Lattice gas on the tetragonal hyperhoneycomb net, with V₁, V₁′, V₂ and V₂′

The infinite tetragonal hyperhoneycomb net has sites (0,1,−1), (0,0,0), (0,0,2), (1,0,3), repeated with periods (2,0,0), (0,2,0) and (1,1,6), with metric R² = 3x² + 3y² + z². Each site has an occupation n = 0 or 1, and H = Σ V nᵢnⱼ, counting each pair once, with couplings labelled by symmetry class.

class | R² | example | pairs per site
1 | 4 | (0,1,−1) to (0,0,0), Δz = ±1 | 1
1′ | 4 | (0,0,0) to (0,0,2), Δz = ±2 | 1/2
2 | 12 | (0,0,0) to (1,0,3), Δz = ±3 | 2
2′ | 12 | (0,0,0) to (0,2,0), ends share 1 class-1 neighbour | 1

Bound the least energy per site E₀ at each density θ from 0 to 1/2, for (V₁, V₁′, V₂, V₂′) = (4, 3, 1, 1) and (4, 1, 1, 3).

With spatial averages θ = ⟨n⟩ and P = ⟨nᵢnⱼ⟩, the energy per site is E = V₁P₁ + (1/2)V₁′P₁′ + 2V₂P₂ + V₂′P₂′. An inequality that holds in every state of a small cluster can be averaged over all the cluster's symmetry images. That makes it a linear constraint on these moments in any configuration, periodic or not. Below, a, b, c, … are the values on a cluster's sites, in order, and brackets give the classes of their pairs. Coexisting domains of two structures attain the chord between their points (θ, E). Kanamori's method proves a chord to be E₀ by writing E minus the chord as a sum of nonnegative terms.

For (4, 3, 1, 1), E = 4P₁ + (3/2)P₁′ + 2P₂ + P₂′. A search of periodic cells suggests these structures, with moments (θ, P₁, P₁′, P₂, P₂′):
I: the empty lattice; (0, 0, 0, 0, 0); E = 0
II: particles only where 3x − 3y + 2z ≡ 1, 3 mod 12 (8-site cell, space group C222₁); (1/4, 0, 0, 0, 0); E = 0
III: particles only where 4x + 2y + 5z ≡ 0, 1, 2, 5, 7, 14, 16, 19 mod 20 (20-site cell, space group I4₁/a); (2/5, 0, 0, 1/5, 1/5); E = 3/5
IV: particles only where z ≡ 0 mod 2 (4-site cell, space group I-4m2); (1/2, 0, 1/2, 0, 1/2); E = 5/4

Chord I–II is exact, as E = 4P₁ + (3/2)P₁′ + 2P₂ + P₂′ ≥ 0.
On the centred triangle a (0,−1,−1), b (0,1,−1), c (0,0,0), d (0,0,2) [ac, bc in class 1; cd in 1′; ad, bd in 2; ab in 2′], the integer N = a+b+c+d has ⟨N⟩ = 4θ and ⟨N²⟩ = 4θ + 4P₁ + 2P₁′ + 4P₂ + 2P₂′, so (N−1)(N−2) ≥ 0 gives L₁ = 1 − 4θ + 2P₁ + P₁′ + 2P₂ + P₂′ ≥ 0.
Chord II–III is exact, as E − (4θ − 1) = L₁ + 2P₁ + (1/2)P₁′ ≥ 0.
On the triangle a (0,1,−1), b (0,0,0), c (0,0,2) [ab in 1; bc in 1′; ac in 2], (a+b+c−1)(a+b+c−2) ≥ 0 gives L₂ = 1 − 3θ + P₁ + P₁′ + P₂ ≥ 0.
On (0,1,−1), (0,0,0), (0,2,0) [ab, ac in 1; bc in 2′], (a+b+c−1)(a+b+c−2) ≥ 0 gives L₃ = 1 − 3θ + 2P₁ + P₂′ ≥ 0.
Chord III–IV is exact, as E − ((13/2)θ − 2) = (1/2)L₁ + L₂ + (1/2)L₃ + P₁ ≥ 0.

So at chemical potential μ the ground state has θ = 1/4 for 0 < μ < 4 and θ = 2/5 for 4 < μ < 13/2. A linear program at fixed θ also bounds E₀, starting from the range that the one-site moment leaves each term alone (Fréchet's inequalities). The table gives its bound at the θ of II, III and IV as larger clusters are admitted, and the worst gap there, relative to the 7/8 by which IV beats a random arrangement with the same θ, which has E = 17/8.

θ | 1/4 | 2/5 | 1/2 | gap
each term alone (Fréchet) | 0 | 0 | 0 | 143%
plus L on ≤ 3 sites | 0 | 1/2 | 5/4 | 11%
plus L on ≤ 4 sites | 0 | 3/5 | 5/4 | 0

For (4, 1, 1, 3), E = 4P₁ + (1/2)P₁′ + 2P₂ + 3P₂′. The candidates are:
I: θ = 0, E = 0
II: θ = 1/4, E = 0
V: particles only where x − y ≡ 0 mod 3 (12-site cell, space group Fddd); (1/3, 0, 1/3, 0, 0); E = 1/6
VI: particles only where x + y + z ≡ 0 mod 4 (8-site cell, space group P2₁/c); (1/2, 1/4, 0, 1/4, 0); E = 3/2

Chord I–II is exact, as E = 4P₁ + (1/2)P₁′ + 2P₂ + 3P₂′ ≥ 0.
Chord II–V is exact, as E − (2θ − 1/2) = (1/2)L₁ + 3P₁ + P₂ + (5/2)P₂′ ≥ 0.
On (0,1,−3), (0,0,0), (0,2,0) [ab, ac in 2; bc in 2′], (a+b+c−1)(a+b+c−2) ≥ 0 gives L₄ = 1 − 3θ + 2P₂ + P₂′ ≥ 0.
Chord V–VI is exact, as E − (8θ − 5/2) = (1/2)L₁ + (3/2)L₃ + (1/2)L₄ + (1/2)P₂′ ≥ 0.
So θ = 1/4 for 0 < μ < 2 and θ = 1/3 for 2 < μ < 8. At θ = 1/3 the linear program's bound, with Fréchet's inequalities always kept, drops from 1/6 to 0 without L₁. No other single L matters there.

The searches whose results were kept took under 0.01 s, with candidate clusters and inequalities already listed.